Completing the square for LiHeH₆¹⁰⁺ as a hexagonal umbrella

Nucleus 1 (charge 3) is at (0,0,0); nuclei 2–7 (charge 1) are at height z = −0.5, 1 from the z axis, at azimuths 0°, 60°, …, 300°; nucleus 8 (charge 2) is at (0,0,1.2). They are held fixed. An electron in ℝ³, at distances r₁, …, r₈ from them, has H = −½Δ − 3/r₁ − 1/r₂ − … − 1/r₇ − 2/r₈ in atomic units. We bound its ground energy E from below by an inequality that holds point by point.

Bounds are rounded outwards (lower ones down, upper ones up). Gaps, and the percentages of them closed, come from the printed numbers.

For any real vector field F, ‖∇ψ + Fψ‖² ≥ 0 shows that E is at least the infimum of W = V + ½div F − ½|F|², V being H's potential. With unit vectors uᵢ pointing away from the nuclei, div uᵢ = 2/rᵢ. So F = 3u₁ + u₂ + u₃ + u₄ + u₅ + u₆ + u₇ + 2u₈ cancels V exactly, but reaches |F| = 11 far away and proves only E ≥ −60.5.

The point group C₆v makes the sites within {2–7} equivalent. The distances are
site | to 1 | to 2 | to 3 | to 4 | to 5 | to 6 | to 7 | to 8
1 | 0 | 1.12 | 1.12 | 1.12 | 1.12 | 1.12 | 1.12 | 1.2
2 | 1.12 | 0 | 1 | 1.73 | 2 | 1.73 | 1 | 1.97
8 | 1.2 | 1.97 | 1.97 | 1.97 | 1.97 | 1.97 | 1.97 | 0

Keep those cusps but let F = Σ fᵢuᵢ weaken with tᵢ = rᵢ/(rᵢ + 1.2). Then V + ½div F = Σ [(fᵢ − Zᵢ)/rᵢ + ½uᵢ·∇fᵢ], Zᵢ being the charges. Tuning the coefficients, and then searching among round ones nearby, gives
f₁ = 3 − 1.9t₁ + 3.6t₁² + 2.4t₁(t₂+t₃+t₄+t₅+t₆+t₇) + 1.4t₁t₈,
f₂ = 1 − 4.1t₂ − 9.6t₂² + 0.7t₂t₁ + 6.5t₂(t₃+t₇) + 0.5t₂(t₄+t₆) − 4.2t₂t₅ + 1.4t₂t₈,
f₈ = 2 + 0.3t₈ − 5.1t₈² + 1.7t₈t₁ − 1.7t₈(t₂+t₃+t₄+t₅+t₆+t₇),
and the others by symmetry. Far away every t is 1, so Σ fᵢ = 20.5 + 6×(−0.8) + (−11.3) = 4.4 and W = −9.68. At some nearer points, in floating point, with W from the two rounded columns before it:
point | all tᵢ | all fᵢ | V + ½div F | ½F² | W
centroid | 0.16 0.46 0.46 0.46 0.46 0.46 0.46 0.54 | 3.96 −0.45 −0.45 −0.45 −0.45 −0.45 −0.45 −1.76 | −7.554 | 4.278 | −11.832
midway 2–3 | 0.45 0.29 0.29 0.52 0.60 0.60 0.52 0.61 | 6.37 0.30 0.30 −1.04 −0.32 −0.32 −1.04 −2.22 | −7.790 | 3.895 | −11.685
midway 1–2 | 0.32 0.32 0.43 0.53 0.56 0.53 0.43 0.56 | 5.14 0.24 −0.47 −0.65 −0.39 −0.65 −0.47 −1.80 | −7.818 | 3.536 | −11.354
midway 1–8 | 0.33 0.55 0.55 0.55 0.55 0.55 0.55 0.33 | 5.58 −0.82 −0.82 −0.82 −0.82 −0.82 −0.82 −0.16 | −8.048 | 2.197 | −10.245
midway 2–4 | 0.37 0.42 0.29 0.42 0.52 0.56 0.52 0.60 | 5.54 −0.44 0.36 −0.44 −0.60 −0.30 −0.60 −2.03 | −7.936 | 3.505 | −11.441
At a nucleus W stays finite, but can depend on the direction of approach: −11.85 ± 0.05 at 1, −9.72 ± 2.13 at 2 and −11.62 ± 0.29 at 8. The lowest value that a search finds is −11.902, at nucleus 8. Points prove nothing between them, so interval arithmetic covers space, up to symmetry, with about 70000 boxes, and proves W ≥ −11.91 in all of them and beyond. Hence E ≥ −11.91.

W is concave in the coefficients, so tuning them is a convex problem. The proved floors below come from unrounded coefficients, tuned with a penalty on their size and a margin far away to spare boxes; the last column is the optimum without those, on sample points and uncertified. If ten million boxes give no proof, the penalty is raised, and the table counts only the last try. Gaps are measured from the top of −11.546 ≤ E ≤ −11.519, which 17 Sturmian shells give in 2.6 s.
terms in fᵢ | coefficients | E ≥ | gap/(−E) | boxes | time | optimum
tᵢ | 3 | −14.6 | 27% | 2000 | 0.4 s | −14.4
up to tᵢ² | 6 | −13 | 13% | 40000 | 0.3 s | −12.9
up to tᵢ⁴ | 12 | −11.98 | 4.0% | 1000000 | 2.6 s | −11.90
up to tᵢ², tᵢtⱼ | 15 | −11.71 | 1.7% | 3000000 | 24 s | −11.62
up to tᵢ³, tᵢtⱼ | 18 | −11.71 | 1.7% | 900000 | 6.4 s | −11.60
up to tᵢ⁴, tᵢtⱼ, tᵢ²tⱼ, tᵢtⱼ² | 39 | −11.65 | 1.1% | 1000000 | 12 s | −11.54
Row 5's own tuning proved only −11.75, so it shows the floor of an earlier field in its family.

From the optimum −12.9, two more powers of tᵢ close 72% of the gap, and the products tᵢtⱼ instead close 93%. Leaving out one product and its symmetric partners lowers the optimum −11.62 to −11.82 for t₁t₂ (1.12 apart), −11.81 for t₁t₈ (1.2 apart), −11.73 for t₂t₈ (1.97 apart) and −11.65 for t₂t₅ (2 apart), but widens the fourth row's optimal gap by under a fifth for t₂t₃ (1 apart) or t₂t₄ (1.73 apart).